Temple and Schur bounds for Mn₅ as a 5-site fragment of the triangular lattice

Sites 1, 4, 5 are Mn⁴⁺ (s = 3/2); site 2 is Mn³⁺ (s = 2); site 3 is Mn²⁺ (s = 5/2). H = Σ J Sᵢ·Sⱼ over 6 bonds (model values, cm⁻¹):
J = 40 on 2–4
J = 36 on 1–2
J = 8 on 1–3, 3–4, 3–5
J = −4 on 2–3
Bound E(S), the lowest energy of total spin S, and find the ground state's spin.

Bounds are rounded outwards (lower ones down, upper ones up), and the squared elements w and the terms of Schur's sum are rounded up. Errors and differences come from the printed numbers.

With S(…) summing spins, H is H₀ = 36 S(1,4)·S₂ + 8 S(1,2,4,5)·S₃ plus V = −12 S₂·S₃ + 4 S₂·S₄. If S(1,4), S(1,2,4) and S(1,2,4,5) have spins a, b and c, H₀ has Kambe's levels ε = −18 a(a+1) + 18 b(b+1) − 4 c(c+1) + 4 S(S+1) − 143. Piece by piece,
  −12 S₂·S₃ ≥ −12×2×(5/2) = −60
  4 S₂·S₄ ≥ −4×(3/2)×(2 + 1) = −18
So V ≥ −60 − 18 = −78.

By Weyl, a sector's nth level is at least its nth ε − 78; ρ is this bound for n = 2. Its first Kambe state has ⟨H⟩ = η ≥ E, where each bond of V adds J × projection factors × the dot product of the groups it joins. V's squared elements w to other states follow from 6j symbols, and only nonzero ones are listed. Temple gives E ≥ η − Σw/(ρ − η) if η < ρ. The Schur complement gives E ≥ L if L < ρ and Σ w/(ε − 78 − L) ≤ η − L.

S = 0, 12 multiplets: (a, b, c) = (3, 1, 5/2) at ε = −358, (3, 2, 5/2) at −286, (2, 1, 5/2) at −250, (1, 1, 5/2) at −178, …
  η = −358 − 12×(−2/5)×(−35/4) + 4×(1/2)×(−8) = −416, and ρ = −364.
  To (3, 2, 5/2) at −286: w = 12²×63/10 = 907.2
  To (2, 1, 5/2) at −250: w = 4²×7/10 = 11.2
  Temple: E ≥ −416 − 918.4/52 ≥ −433.67.
  Schur: L = −429.89 works, as 907.2/65.89 + 11.2/101.89 ≤ 13.769 + 0.11 = 13.879 ≤ 13.89.

S = 1, 33 multiplets: (a, b, c) = (3, 1, 5/2) at ε = −350, (3, 1, 3/2) at −330, (3, 2, 7/2) at −306, (3, 2, 5/2) at −278, …
  η = −350 − 12×(−2/5)×(−31/4) + 4×(1/2)×(−8) = −403.2, and ρ = −408.
  To (3, 1, 3/2) at −330: w = 12²×21/25 = 120.96
  To (3, 2, 7/2) at −306: w = 12²×16/7 < 329.15
  To (3, 2, 5/2) at −278: w = 12²×8649/1750 < 711.69
  To (3, 2, 3/2) at −258: w = 12²×14/125 = 16.128
  To (2, 1, 5/2) at −242: w = 4²×7/10 = 11.2
  Temple fails, as η ≥ ρ.
  Schur: L = −427.32 works, as 120.96/19.32 + 329.15/43.32 + 711.69/71.32 + 16.128/91.32 + 11.2/107.32 ≤ 6.2609 + 7.5982 + 9.9789 + 0.1767 + 0.1044 = 24.1191 ≤ 24.12.

S = 2, 46 multiplets: (a, b, c) = (3, 1, 5/2) at ε = −334, (3, 1, 3/2) at −314, (3, 1, 1/2) at −302, (3, 2, 7/2) at −290, …
  η = −334 − 12×(−2/5)×(−23/4) + 4×(1/2)×(−8) = −377.6, and ρ = −392.
  To (3, 1, 3/2) at −314: w = 12²×54/25 = 311.04
  To (3, 2, 7/2) at −290: w = 12²×216/35 < 888.7
  To (3, 2, 5/2) at −262: w = 12²×4761/1750 < 391.8
  To (3, 2, 3/2) at −242: w = 12²×36/125 = 41.472
  To (2, 1, 5/2) at −226: w = 4²×7/10 = 11.2
  Temple fails, as η ≥ ρ.
  Schur: L = −415.39 works, as 311.04/23.39 + 888.7/47.39 + 391.8/75.39 + 41.472/95.39 + 11.2/111.39 ≤ 13.298 + 18.753 + 5.197 + 0.435 + 0.101 = 37.784 ≤ 37.79. Weyl's −412 is better.

Diagonalization certifies −423.4799 ≤ E(0) ≤ −423.4798. Errors from that upper end, relative to η − E ≈ −416 + 423.4798 = 7.4798, with Schur and Ritz keeping the lowest Kambe states exactly:
  Weyl: ≥ −436 (167%)
  Temple: ≥ −433.67 (136%)
  1 state: ≥ −429.89 (86%), ≤ −416 (100%)
  2 states: ≥ −423.64 (2.1%), ≤ −423.24 (3.2%)
  3 states: ≥ −423.59 (1.5%), ≤ −423.30 (2.4%)
  6 states: ≥ −423.4803 (<0.01%), ≤ −423.4790 (0.011%)
Second-order perturbation theory, −416 − 907.2/72 − 11.2/108 ≈ −428.70, is too low by 70% of η − E.

For other spins Weyl gives E(3) ≥ −388 from (3, 1, 5/2), E(4) ≥ −356 from (3, 1, 5/2), E(5) ≥ −316 from (3, 1, 5/2), and no less for the rest. That leaves S = 0 and 1 open. With every sector diagonalized, E(0) ≤ −423.4798 and any other spin has E ≥ −414.453, so 0 is lowest, by at least 9.0268 cm⁻¹.